Inner projections for two anyons with statistics parameter 1/2 in a trap, with softened dipolar repulsion

Two anyons in a plane gain the phase exp(iπα), α = 1/2, on exchange, and their wavefunction vanishes at contact. They have H = ½(p₁² + p₂² + r₁² + r₂²) + V in oscillator units, with V = 20/(1 + r³) at distance r. E is the second level with relative angular momentum −2 + α and an unexcited centre of mass.

Bounds are rounded outwards (lower ones down, upper ones up). Gaps come from the printed numbers.

Write the state as f(r) times the free r^(3/2) exp(−r²/4). On f, H = 7/2 + K + V, and means ⟨…⟩ have the weight r⁴ exp(−r²/2). Here Krᵏ = k rᵏ − k(k + 3) rᵏ⁻², so Kr² = −10 + 2r² and Kr³ = −18r + 3r³. Its levels are 0, 2, 4, 6, … ⟨Krᵏ⟩ = 0 and ⟨r⟩ = μ = (8/3)√(2/π) ≈ 2.127692 give ⟨r²⟩ = 5, ⟨r³⟩ = 6μ, ⟨r⁴⟩ = 35, ⟨r⁵⟩ = 48μ, ⟨r⁶⟩ = 315, ⟨r⁷⟩ = 480μ, ⟨r⁸⟩ = 3465 and ⟨r⁹⟩ = 5760μ.

Schwarz's inequality gives V ≥ |g⟩⟨g|/⟨g²/V⟩ for any g. Choosing g = (K − ε)f makes this weaker repulsion solvable: it lifts as many of K's levels above ε as the quadratic form G = ⟨fg⟩ + ⟨g²/V⟩ has negative directions. Try f = 1 − (1/5)r², with Kf = 2 − (2/5)r² and 1/V = (1 + r³)/20:
⟨f²⟩ = ⟨1 − (2/5)r² + (1/25)r⁴⟩ = 1 − 2 + 7/5 = 2/5
⟨(1 + r³)f²⟩ = ⟨1 − (2/5)r² + r³ + (1/25)r⁴ − (2/5)r⁵ + (1/25)r⁷⟩ = 2/5 + 6μ.
So G ≈ 0.65831(ε − 2)² − 0.40000(ε − 2), negative from 2.000 to 2.608. Hence E − 7/2 ≥ 2.607.

At ε = 3.653, one of two levels must be lifted:
f = 1 − 4.96r² + 1.65r³
g = 45.947 − 29.7r + 8.19888r² − 1.07745r³
⟨fg⟩ ≈ −52.140858
⟨g²/V⟩ ≈ 52.140724.
G ≈ −0.000134 < 0, so E − 7/2 ≥ 3.653. Bazley's projection on 2, 3, 4, 8 and 16 of K's eigenfunctions gives 3.398, 3.7197, 3.7232, 3.7251 and 3.726505.

Building f from the first n of 1, r², r³, …, with Rayleigh–Ritz in the same, encloses E − 7/2. Gaps are relative to V's shift of this level, about 1.73.
n | lower | upper | gap | time
3 | 3.65 | 3.78 | 7.5% | 10 ms
4 | 3.7207 | 3.7286 | 0.46% | 20 ms
6 | 3.72638 | 3.72658 | 0.012% | 30 ms
8 | 3.726538 | 3.726568 | 0.0017% | 30 ms
12 | 3.72656195 | 3.72656240 | 2.6×10⁻⁵% | 70 ms
16 | 3.726562318 | 3.726562376 | 3.4×10⁻⁶% | 0.13 s
So 7.226562318 ≤ E ≤ 7.226562376.